An electron in a layer with an electric field and a Neumann wall: Temple and Lehmann bounds

In effective atomic units, H = −½ d²/dz² − ½z acts in the 1D continuum region 0 < z < 4, with ∂ψ/∂z = 0 at z = 0 and ψ = 0 at z = 4. The electric force is 0.5, towards the right wall. Enclose E, the lowest level.

Bounds, including intermediate ones, are rounded outwards (lower ones down, upper ones up). Gaps and percentages come from the printed numbers.

If E < ρ ≤ E₂, the second level, then (H − E)(H − ρ) ≥ 0. That gives Temple's E ≥ ⟨H⟩ − variance/(ρ − ⟨H⟩) whenever ⟨H⟩ < ρ. Since −½z ≥ −2, and the second level without it is at least 0.6939, E₂ ≥ −1.307. For a higher floor, a polynomial with one node whose local energy Hψ/ψ is proved to exceed −0.084 shows that E₂ does too. Rounding down, take ρ = −0.09.

Put z = 4x and write ψ = f(x). On 0 < x < 1,
  Hf = [−f″ − 64x f]/32.
The measure is dx, and f needs f′(0) = 0 and f(1) = 0. The first three basis functions are
  f₁ = 1 − x²,  Hf₁ = 1/16 − 2x + 2x³
  f₂ = x² − x³,  Hf₂ = −1/16 + (3/16)x − 2x³ + 2x⁴
  f₃ = x³ − x⁴,  Hf₃ = −(3/16)x + (3/8)x² − 2x⁴ + 2x⁵
i, j | ⟨fᵢ, fⱼ⟩ | ⟨fᵢ, Hfⱼ⟩ | ⟨Hfᵢ, Hfⱼ⟩
1, 1 | 8/15 | −7/24 | 6617/26880
1, 2 | 1/20 | −317/6720 | 2089/53760
2, 2 | 1/105 | −13/1680 | 587/80640
1, 3 | 11/420 | −187/6720 | 4027/161280
2, 3 | 1/168 | −97/20160 | 79/16128
3, 3 | 1/252 | −29/10080 | 1703/443520

Alone, f₁ has ⟨H⟩ = −35/64 ≈ −0.547 and variance 0.1625. Subtracting 0.1625/0.457 ≈ 0.356 gives E ≥ −0.903.
The 2×2 secular equation 116480ε² + 98784ε + 1431 = 0 has roots −0.83333 and −0.014742 (rounded up), so E ≤ −0.83333. Lehmann's vector, which maximizes the Temple bound, is near
  f = f₁ + 3f₂ = 1 + 2x² − 3x³,
  Hf = −1/8 − (23/16)x − 4x³ + 6x⁴,
with ⟨H⟩ = −2165/3088 ≈ −0.701 and variance 0.1013. Subtracting 0.1013/0.611 ≈ 0.166 gives E ≥ −0.867.
The 3×3 secular equation 33792ε³ − 8400ε² − 32704ε − 1805 = 0 has roots −0.83448, −0.056186 and 1.1393 (rounded up), so E ≤ −0.83448. Lehmann's vector is near
  f = f₁ + 6f₂ − 4f₃ = 1 + 5x² − 10x³ + 4x⁴,
  Hf = −5/16 − (1/8)x − (3/2)x² − 10x³ + 20x⁴ − 8x⁵,
with ⟨H⟩ = −3673/5264 ≈ −0.698 and variance 0.08864. Subtracting 0.08864/0.608 ≈ 0.146 gives E ≥ −0.844.

More polynomials close the gap, which is given relative to Δ = E₂ − E ≈ 0.758:
functions | Ritz upper | Temple with Ritz's vector | Lehmann lower | gap/Δ | seconds
1 | −0.54 | −0.91 | −0.91 | 0.49 | 0.001
2 | −0.833 | −0.912 | −0.867 | 0.045 | 0.003
3 | −0.8344 | −0.9326 | −0.8430 | 0.011 | 0.004
4 | −0.8400 | −0.8578 | −0.8424 | 0.0032 | 0.005
6 | −0.84123 | −0.84165 | −0.84138 | 2.0e-4 | 0.008
8 | −0.841243464 | −0.841243630 | −0.841243537 | 9.6e-8 | 0.01

The lower bound that each floor gives, with three functions:
floor | ρ | Lehmann
potential's minimum | −1.307 | no bound
local energy | −0.084 | −0.84164
At ρ = −0.09, raising the lower bound from −0.8430 to −0.841243537 closes 20% of the 3-function gap.

The lowest level of H + gz is concave in g, with slope ⟨z⟩. Local-energy bounds put it above −0.8388601 at g = 0.001, above −0.8436282 at g = −0.001 and below −0.8412434 at g = 0. The two chords give 2.3833 ≤ ⟨z⟩ ≤ 2.3848.